Cutting a C₁₀H₁₀ dianion with one pentagon into fragments: lower bounds in the Hubbard model

The neutral parent is C₁₀H₁₀, with the SMILES C=CC=CC=C1C=CC=C1. Its 10 carbons, numbered in that order, have one π orbital each, and the 10 bonds are 1–2–…–10 and 6–10. The Hamiltonian is H = −t Σ hᵢⱼ + U Σ nᵢ↑nᵢ↓, where hᵢⱼ = Σσ (c†ᵢσ cⱼσ + h.c.) hops along a bond. Here t = 1 and U = 3, so energies are in units of t.

We bound E₀, the lowest energy of this finite lattice model with 12 π electrons, using interacting pieces of at most five atoms.

Bounds are rounded outwards (lower ones down, upper ones up). Gaps and percentages come from the printed numbers.

From above, the best determinant found, which breaks spin symmetry with |n↑ − n↓| up to 0.65, gives −1.638 and a Lanczos vector of spin 0 over 44,100 determinants gives E₀ ≤ −2.801, with a hopping energy of −11.3. For a lower bound, put xᵢ = nᵢ − 1 and qᵢ = xᵢ²/2. Since Σxᵢ = 2, the on-site terms equal 3Σqᵢ + 3, and any multiple μ(Σxᵢ − 2) can be subtracted. If H is cut into pieces, E₀ is at least the sum of their lowest eigenvalues, each taken over all electron numbers N and spins S (Anderson's bound).

Start with the connected triples. Each term is shared equally among those of the 11 pieces that contain it. Here μ = 0.6, which leaves a constant of 4.2. Like pieces share a row.

piece | how many | N, S | energy ≥
−h₁₂ − 0.5h₂₃ + 3q₁ + 1.5q₂ + q₃ − 0.6x₁ − 0.3x₂ − 0.2x₃ | 1 | 3, 1/2 | −1.347
−0.5(h₂₃ + h₃₄) + 1.5q₂ + q₃ + q₄ − 0.3x₂ − 0.2(x₃ + x₄) | 1 | 3, 1/2 | −0.864
−0.5(h₃₄ + h₄₅) + q₃ + q₄ + 0.75q₅ − 0.2(x₃ + x₄) − 0.15x₅ | 3 | 3, 1/2 | −0.940
−0.5h₄₅ − (1/3)h₅₆ + q₄ + 0.75q₅ + 0.5q₆ − 0.2x₄ − 0.15x₅ − 0.1x₆ | 3 | 3, 1/2 | −0.810
−(1/3)(h₅₆ + h₆₇) + 0.75(q₅ + q₇) + 0.5q₆ − 0.15(x₅ + x₇) − 0.1x₆ | 3 | 3, 1/2 | −0.619

So E₀ ≥ 4.2 − 1.347 − 0.864 − 3×0.940 − 3×0.810 − 3×0.619 = −5.118. The pieces' ground states disagree: ⟨h₂₃⟩ is 0.76 in {1, 2, 3} but 1.15 in {2, 3, 4} (the symmetry-averaged trial state has 1.04), and ⟨q₃⟩ is 0.051 in {1, 2, 3} but 0.161 in {2, 3, 4} (the trial state has 0.204). Moving a little of a term to the piece where it contributes the higher energy raises the sum.

The next table tunes the shares, then adds a free-electron piece that spans the whole graph (its minimum is −Σ|one-electron levels|), and then lets overlapping pieces trade terms Sᵢ·Sⱼ, xᵢxⱼ and longer hops that cancel in the sum. Each entry has its own tuned μ. A piece that lies inside a larger one is dropped. A linking piece is a bond that those rings miss, with its neighbours if that makes at most six.

pieces | how many | atoms in each | equal | tuned | free piece | trades | gap/hopping energy | seconds
bonds | 10 | 2 | −6.837 | −6.783 | −4.906 | −4.906 | 19% | 0.6
stars (an atom and its neighbours) | 9 | 3–4 | −4.372 | −3.820 | −3.777 | −3.489 | 6.1% | 1.1
connected triples | 11 | 3 | −4.702 | −4.316 | −4.012 | −3.620 | 7.2% | 1.1
pentagons with linking pieces | 5 | 4–5 | −3.769 | −3.205 | −3.205 | −3.082 | 2.5% | 1.9
connected sets of four | 13 | 4 | −4.080 | −3.306 | −3.306 | −3.160 | 3.2% | 2.4
bonds with all their neighbours | 9 | 4–5 | −3.941 | −3.189 | −3.189 | −3.063 | 2.3% | 2.1

For the bonds with all their neighbours, the three steps remove 66%, 0% and 11% of the equal shares' gap.

Here is a whole certificate on the bonds with all their neighbours, with the shares from the column “tuned” rounded. Here μ = 1.12, which leaves a constant of 5.24. Two pieces are left with no terms. Copies are images under the symmetry (7↔10, 8↔9). A piece's slack is its mean in the symmetry-averaged trial state less its bound.

piece | copies | N, S | energy ≥ | slack
−h₁₂ − 0.92h₂₃ − 0.47h₃₄ + 3q₁ + 2.94q₂ + 2.25q₃ + 0.38q₄ − 1.12x₁ − 1.09x₂ − 0.82x₃ − 0.15x₄ | 1 | 4, 0 | −2.002 | 0.035
−0.08h₂₃ − 0.16h₃₄ − 0.15h₄₅ + 0.06q₂ + 0.38q₃ + 0.53q₄ + 0.25q₅ − 0.03x₂ − 0.15x₃ − 0.19x₄ − 0.1x₅ | 1 | 5, 1/2 | −0.342 | 0.024
−0.37h₃₄ − 0.72h₄₅ − 0.25h₅₆ + 0.37q₃ + 1.9q₄ + 1.95q₅ + 0.06q₆ − 0.15x₃ − 0.68x₄ − 0.73x₅ − 0.05x₆ | 1 | 5, 1/2 | −1.162 | 0.109
−0.13(h₄₅ + h₆₇ + h₆,₁₀) − 0.19h₅₆ + 0.19q₄ + 0.58q₅ + 0.5q₆ + 0.11(q₇ + q₁₀) − 0.1x₄ − 0.25x₅ − 0.15x₆ − 0.02(x₇ + x₁₀) | 1 | 6, 0 | −0.469 | 0.043
−0.28h₅₆ − 0.54h₆₇ − 0.33h₆,₁₀ − 0.27h₇₈ + 0.11q₅ + 1.22q₆ + 1.49q₇ + 0.34q₈ + 0.3q₁₀ − 0.02x₅ − 0.46x₆ − 0.61x₇ − 0.2x₈ − 0.08x₁₀ | 2 | 6, 0 | −1.178 | 0.067
−0.73(h₇₈ + h₉,₁₀) − h₈₉ + 1.1(q₇ + q₁₀) + 2.66(q₈ + q₉) − 0.41(x₇ + x₁₀) − 0.92(x₈ + x₉) | 1 | 4, 0 | −2.106 | 0.053

So E₀ ≥ 5.24 − 2.002 − 0.342 − 1.162 − 0.469 − 2×1.178 − 2.106 = −3.197. The slacks of all copies add up to 0.398, which is this certificate's gap up to rounding, and 34% of that lies in the piece on {5, 6, 7, 8, 10} and its image. The best entry in the table of all the cuts gives −3.063 ≤ E₀ ≤ −2.801.